The double occupancy of C4 in 2H-1,2,3-triazole from density matrices under an energy cap

2H-1,2,3-Triazole, C₂H₃N₃, is the planar ring N–NH–N–CH–CH, numbered 1 to 5 in that order. The ring atoms lie on a circle in the yz plane, with z pointing from its centre to N2 and numbers increasing from +z towards +y, and outside bonds are radial. Its bonds, and their symmetric copies, are N1–N2 = 1.32, N3–C4 = 1.32, C4–C5 = 1.43, N–H = 1.01 and C–H = 1.09 Å. Ĥ is the Coulomb Hamiltonian of 6 π electrons (30 more are frozen) in 5 orbitals: π₁² π₂² π₃² of Hartree–Fock (RHF) in cc-pVDZ, and the 2 virtual π combinations closest to the STO-3G space. Its rounded integrals define a finite-basis problem, not the continuum one. Energies are in mEh, with totals counted from E(RHF) = −240.788 Eh. The Fock levels are π₁ −646 (44% on N2), π₂ −393 (38% each on N1 and N3), π₃ −379 (35% on N2), π₄ 231 (30% each on N1 and N3) and π₅ 325 (38% each on C4 and C5). Percentages are uncertified weights of orbitals on atoms and, below, of vectors in excitations i → a of the RHF determinant (only the largest are listed).

ψ is the lowest of 28 ¹A₁ states (in C₂v), and A is the double occupancy of C4, n↑n↓ in its atomic π orbital, averaged over its C₂v images. Operators are projected on these states. Atomic orbitals are the valence STO-3G functions, projected on the active orbitals and Löwdin-orthogonalized. Enclose ⟨A⟩ in ψ by semidefinite programs over the 106 elements of the one- and two-electron density matrices, given the electron number N, the spin S and an upper bound U on the energy. Bounds are rounded outwards. Widths are taken from the printed bounds; other table entries, intermediate steps and diagnostics use unrounded values.

On the ¹A₁ states, verified factorizations give A₋ = 0 ≤ A ≤ A₊ = 1. Every state has ⟨O†O⟩ ≥ 0 for O ~ aa (D), a†a† (Q) and a†a (G), and ⟨O†O + OO†⟩ ≥ 0 for aaa (T1) and a†aa (T2). For O ~ a†a that keep its spin and spatial symmetry, the eigenstate ψ also obeys 4 Brillouin equations ⟨[Ĥ, O]⟩ = 0 (B) and, being the lowest, stability, ⟨[O†, [Ĥ, O]]⟩ ≥ 0 (St). So ⟨A⟩ lies between the extremes of A over all density matrices that pass these tests and have ⟨Ĥ⟩ ≤ U; no gap is needed. With U = −56.79, from full CI, verified dual solutions give these intervals, whose widths are in units of 0.0658, the distance from RHF's 0.2729 to the uncertified true 0.2071:
conditions | largest block | seconds | energy ≥ | ⟨A⟩ | width
D and occupations ≤ 2 | 9 | 0.15 | −1198 | [A₋, 1.00] | 15
DQ | 9 | 0.18 | −111 | [0.05, 0.35] | 4.6
DQG | 13 | 0.27 | −60.6 | [0.162, 0.243] | 1.2
DQG + B | 13 | 0.30 | −60.6 | [0.174, 0.230] | 0.85
DQG + T1 + T2 | 63 | 1.8 | −56.813 | [0.2039, 0.2103] | 0.097
DQG + T1 + T2 + B | 63 | 1.8 | −56.813 | [0.2049, 0.2093] | 0.067

B removes 31% of the DQG width. It cannot raise the energy bound, since the relaxed set is closed under orbital rotations. T1 and T2 take the distance from that bound to U from 3.81 to 0.023, for which a square-root law predicts a width of 0.081×√(0.023/3.81) ≈ 0.0063; it is 0.0064. Keeping occupations between 0 and 2, DQG + B gives [0.167, 0.234] without D, [0.13, 0.25] without Q and [0.08, 0.31] without G.

On states of this N and S, with the squares O†O sorted by O's spin, the DQG certificates read, with rounded multipliers, A − 0.162 ⪰ 0.00507(U − Ĥ) + squares, whose mean in ψ includes 38% from singlet G, 21% from singlet D and 19% from singlet Q; and 0.243 − A ⪰ 0.00572(U − Ĥ) + squares, whose mean in ψ includes 45% from singlet G, 19% from triplet G and 17% from singlet Q. DQG's extreme one-electron density matrices (uncertified) differ most in:
element | at the minimum | in ψ | at the maximum
π₃–π₄ | 0.071 | 0.007 | −0.053
π₂–π₅ | −0.023 | 0.009 | 0.056
π₁–π₄ | −0.024 | 0.001 | 0.016
π₅ | 0.084 | 0.053 | 0.045
The minimum has |⟨[Ĥ, O]⟩| = 72 for the rotation of π₂ into π₅, and a violated doublet T2 condition, led by a†(π₂) a(π₃) a(π₄). The maximum has |⟨[Ĥ, O]⟩| = 79 for the rotation of π₂ into π₅, and a violated doublet T2 condition, led by a†(π₂) a(π₃) a(π₄).

Looser caps give these intervals, beside the extremes over genuine states under the same cap:
cap U | all ¹A₁ states (uncertified) | DQG | DQG + B | DQG + B + St
none | – | [A₋, A₊] | [A₋, 0.96] | [A₋, 0.67]
0 (RHF) | [0.07, 0.38] | [0.06, 0.38] | [0.09, 0.33] | [0.09, 0.32]
−55.2 (CISD) | [0.181, 0.234] | [0.154, 0.252] | [0.168, 0.236] | [0.168, 0.236]
−56.79 (full CI) | [0.2051, 0.2091] | [0.162, 0.243] | [0.174, 0.230] | [0.174, 0.230]

Under the RHF cap, DQG + B gives a narrower interval than perfect knowledge of which density matrices belong to states would. With no cap, B and St leave 67% of DQG's interval, and B alone 96%. The RHF value, 0.27288, is first excluded by DQG, and DQG + T1 + T2 + B proves that correlation in this space lowers ⟨A⟩ by 0.0635 to 0.0680.